A random-field ferromagnet on the square lattice, repeating every 16 sites

The infinite square lattice consists of the integer points (x, y), with metric R² = x² + y². Spins σ = ±1 have H = −Σ J σσ′ − Σ η σ, with bonds on the pairs at R² = 1. The couplings have periods (4,0) and (0,4). Counting x from 0 along each row, the rows y = 0 to 3 of a cell are abcd, efgh, ijkl, mnop. Two letters name a bond, which may cross into the next cell. Unless listed, J = 1 and η = 0.

Sample 1: η = −1 on f, o; η = 1 on m; η = −2 on g, n; η = −3 on a; η = 3 on p; η = 4 on c.
Sample 2: η = −1 on d, o; η = −3 on k; η = 3 on n; η = −4 on g, m; η = 4 on p.
Sample 3: η = −1 on m; η = −2 on o; η = −3 on g; η = 3 on a, d; η = 4 on b.
Sample 4: η = 1 on c, g, m; η = −2 on l; η = 2 on e, p; η = −3 on d; η = 3 on k.

Bound each sample's ground-state energy per cell, E₀, over all configurations of the infinite lattice.

Per cell, E = −S + 2W, where S is the sum of the strengths |J| and |η|, and W is that sum over the broken (positive) terms. A path of bonds between opposite fields, written [a…b], must break a bond or an end's field. If such paths are weighted so that those through each term add to at most its strength, their total weight is at most W. Those tried here repeat no letter and have at most 6 terms.

Sample 1 has S = 49. Its shortest candidates have 3 terms ([am], [cg], [co], [mn], [op]), and the best weights give W ≥ 3. Breaking cg, m, o in every cell (a single letter is a field) would pay for these, but gives [amp] no break. Allowing up to 4, 5 terms (17, 44 candidates) gives 7, 8.
The certificate puts weight 1 on [am], [cg], [op], [abc], [adc], [con], [nmp], [ghlp]. So E₀ ≥ −49 + 2·8 = −33.
Setting σ = −1 on the whole cell breaks c, m, p, so W = 8 and E₀ = −33. The shortest paths proved 38% of W. A ground state can break terms with spare strength only at zero density, and here these are ae, bf, bn, dh, dp, ef, eh, ei, fg, fj, gk, ij, il, im, jk, jn, kl, ko, f.

Sample 2 has S = 52. Its shortest candidates have 3 terms ([dp], [mn], [mp], [no], [op]), and the best weights give W ≥ 4. Breaking dp, mn, mp, o in every cell would pay for these, but gives [kop] no break. Allowing up to 4 terms (9 candidates) gives 7.
The certificate puts weight 1 on [dp], [mn], [mp], [op], [kon], [klp], [kjn]. So E₀ ≥ −52 + 2·7 = −38.
Setting σ = −1 on the whole cell breaks n, p, so W = 7 and E₀ = −38. The shortest paths proved 57% of W. Strength is spare on ab, ad, ae, am, bc, bf, bn, cd, cg, co, dh, ef, eh, ei, fg, fj, gh, gk, hl, ij, il, im, g, m.

Sample 3 has S = 48. Its shortest candidate has 3 terms ([am]), and the best weights give W ≥ 1. Breaking am in every cell would pay for it, but gives [bfg] no break. Allowing up to 4 terms (13 candidates) gives 6.
The certificate puts weight 1 on [am], [bfg], [bno], [bcg], [dhg], [dpo]. So E₀ ≥ −48 + 2·6 = −36.
Setting σ = +1 on the whole cell breaks g, m, o, so W = 6 and E₀ = −36. The shortest paths proved 17% of W. Strength is spare on ab, ad, ae, cd, co, ef, eh, ei, fj, gk, hl, ij, il, im, jk, jn, kl, ko, lp, mn, mp, a, b, d.

Sample 4 has S = 47. Its shortest candidates have 3 terms ([cd], [dp], [kl], [lp]), and the best weights give W ≥ 4. Breaking cd, dp, kl, lp in every cell would pay for these, but gives [dhe] no break. Allowing up to 4 terms (16 candidates) gives 5.
The certificate puts weight 1 on [cd], [dp], [kl], [lp], [dae]. So E₀ ≥ −47 + 2·5 = −37.
Setting σ = +1 on the whole cell breaks d, l, so W = 5 and E₀ = −37. The shortest paths proved 80% of W.

All this took 0.1 s, with the cell's paths already listed.